Three lower bounds compared for a hindered plane rotor

(a) A plane rotor has H = −d²/dθ² + V with V = (1/2) cos θ − (1/4) cos 3θ, on 2π-periodic functions and in units of its rotational constant. E₀ is its lowest energy. Bound E₀ by a solvable potential, by a factorization and by Temple's inequality.
(b) As in (a), with V = (1/2) cos θ − (1/2) cos 3θ.

Bounds are rounded outwards (lower ones down, upper ones up). Gaps, percentages and ratios of misses come from the rounded numbers as printed.

(a) The ground state has no node, so work among states even in θ. With c = cos θ ∈ [−1, 1], V = 5c/4 − c³.

Without V, level n is n². Since
  V + 17/30 = −c³ + 5c/4 + 17/30 = (c + 2/3)²(61/48 − c) + c²/16 + 1/540 ≥ 0
min–max gives E₀ ≥ −17/30.

For real W(θ), integrating ‖ψ′ + Wψ‖² by parts gives H = A†A + U, with A = d/dθ + W and U = V + W′ − W². As A†A ≥ 0, E₀ ≥ inf U, and a number lies under U if the difference can be written with no negative term. With W = (kc² + bc + a) sin θ, U = k²c⁶ + 2bkc⁵ + (2ak + b² − k²)c⁴ + (2ab − 2bk + 3k − 1)c³ + (a² − 2ak − b² + 2b)c² + (−2ab + a − 2k + 5/4)c − a² − b, and inf U is largest near a = −0.502, b = −0.133 and k = 0.252. For W = (c²/4 − 2c/15 − 1/2) sin θ,
  W′ = 3c³/4 − 4c²/15 − c + 2/15 and W² = −c⁶/16 + c⁵/15 + 1061c⁴/3600 − c³/5 − 217c²/450 + 2c/15 + 1/4
  U = c⁶/16 − c⁵/15 − 1061c⁴/3600 − c³/20 + 97c²/450 + 7c/60 − 7/60
  U + 2/15 = (c + 1)(1 − c)[(c + 3/10)²[(c + 1)(1/6 − c/16) + 13/2880] + (1/240)(c + 11/20)²] ≥ 0
so E₀ ≥ −2/15 > −0.1334.

Let E₁ be the next level in this sector. Without V, level n is n². Since
  V + 17/30 = −c³ + 5c/4 + 17/30 = (c + 2/3)²(61/48 − c) + c²/16 + 1/540 ≥ 0
min–max gives E₁ ≥ 1 − 17/30 = 13/30 > 2/5. If E₁ ≥ ρ, then (H − E₀)(H − ρ) ≥ 0, so a state of mean energy η < ρ and variance σ² gives Temple's bounds η − σ²/(ρ − η) ≤ E₀ ≤ η.

For ψ = 1 − c/2, Hψ = c⁴/2 − c³ − 5c²/8 + 3c/4. Averaging over the normalized measure, ⟨cⁿ⁺²⟩/⟨cⁿ⟩ = (n + 1)/(n + 2) and odd moments vanish, so ⟨c²⟩ = 1/2, ⟨c⁴⟩ = 3/8, ⟨c⁶⟩ = 5/16 and ⟨c⁸⟩ = 35/128. Then
  ‖ψ‖² = ⟨c²/4 − c + 1⟩ = 1/8 + 1 = 9/8
  (ψ, Hψ) = ⟨−c⁵/4 + c⁴ − 11c³/16 − c² + 3c/4⟩ = 3/8 − 1/2 = −1/8
  ‖Hψ‖² = ⟨c⁸/4 − c⁷ + 3c⁶/8 + 2c⁵ − 71c⁴/64 − 15c³/16 + 9c²/16⟩ = 35/512 + 15/128 − 213/512 + 9/32 = 13/256
so η = (−1/8)/(9/8) = −1/9 and σ² = (13/256)/(9/8) − (1/9)² = 85/2592. Thus E₀ ≥ −1/9 − (85/2592)/(2/5 + 1/9) = −129/736 > −0.1753.

So −0.1334 ≤ E₀ ≤ −0.1111, a gap of 5.3% of the zero-point energy (0.422). Numerically (uncertified) E₀ ≈ −0.11587. On the same scale the lower bounds −0.5667, −0.1334 and −0.1753 miss it by 107%, 4.2% and 14%, and the upper by 1.1%. Here the factorization comes 0.05943/0.01753 ≈ 3.4 times closer than Temple's inequality.

(b) With c = cos θ ∈ [−1, 1], V = 2c − 2c³.

Without V, level n is n². Since
  V + 4/5 = −2c³ + 2c + 4/5 = (c + 3/5)²(11/5 − 2c) + (1/5)(c + 1/5)² ≥ 0
min–max gives E₀ ≥ −4/5.

With W = (bc² + a) sin θ, U = b²c⁶ + (2ab − b²)c⁴ + (3b − 2)c³ + (a² − 2ab)c² + (a − 2b + 2)c − a², and inf U is largest near a = −0.425 and b = 0.638. For W = (3c²/5 − 2/5) sin θ,
  W′ = 9c³/5 − 8c/5 and W² = −9c⁶/25 + 21c⁴/25 − 16c²/25 + 4/25
  U = 9c⁶/25 − 21c⁴/25 − c³/5 + 16c²/25 + 2c/5 − 4/25
  U + 7/30 = (c + 1/3)²[(9/25)(c² − c/3 − 7/6)² + (2/25)(c + 1/6)² + 19/2100] + (1/70)(c + 10/9)² ≥ 0
so E₀ ≥ −7/30 > −0.234.

Without V, level n is n². Since
  V + 4/5 = −2c³ + 2c + 4/5 = (c + 3/5)²(11/5 − 2c) + (1/5)(c + 1/5)² ≥ 0
min–max gives E₁ ≥ 1 − 4/5 = 1/5.

For ψ = 1 − c/2, Hψ = c⁴ − 2c³ − c² + 3c/2. Averaging over the normalized measure, ⟨cⁿ⁺²⟩/⟨cⁿ⟩ = (n + 1)/(n + 2) and odd moments vanish, so ⟨c²⟩ = 1/2, ⟨c⁴⟩ = 3/8, ⟨c⁶⟩ = 5/16 and ⟨c⁸⟩ = 35/128. Then
  ‖ψ‖² = ⟨c²/4 − c + 1⟩ = 1/8 + 1 = 9/8
  (ψ, Hψ) = ⟨−c⁵/2 + 2c⁴ − 3c³/2 − 7c²/4 + 3c/2⟩ = 3/4 − 7/8 = −1/8
  ‖Hψ‖² = ⟨c⁸ − 4c⁷ + 2c⁶ + 7c⁵ − 5c⁴ − 3c³ + 9c²/4⟩ = 35/128 + 5/8 − 15/8 + 9/8 = 19/128
so η = (−1/8)/(9/8) = −1/9 and σ² = (19/128)/(9/8) − (1/9)² = 155/1296. Thus E₀ ≥ −1/9 − (155/1296)/(1/5 + 1/9) = −111/224 > −0.496.

So −0.234 ≤ E₀ ≤ −0.111, a gap of 19% of the zero-point energy (0.645). Numerically (uncertified) E₀ ≈ −0.1253. On the same scale the lower bounds −0.800, −0.234 and −0.496 miss it by 105%, 17% and 57%, and the upper by 2.2%. Here the factorization comes 0.3707/0.1087 ≈ 3.4 times closer than Temple's inequality.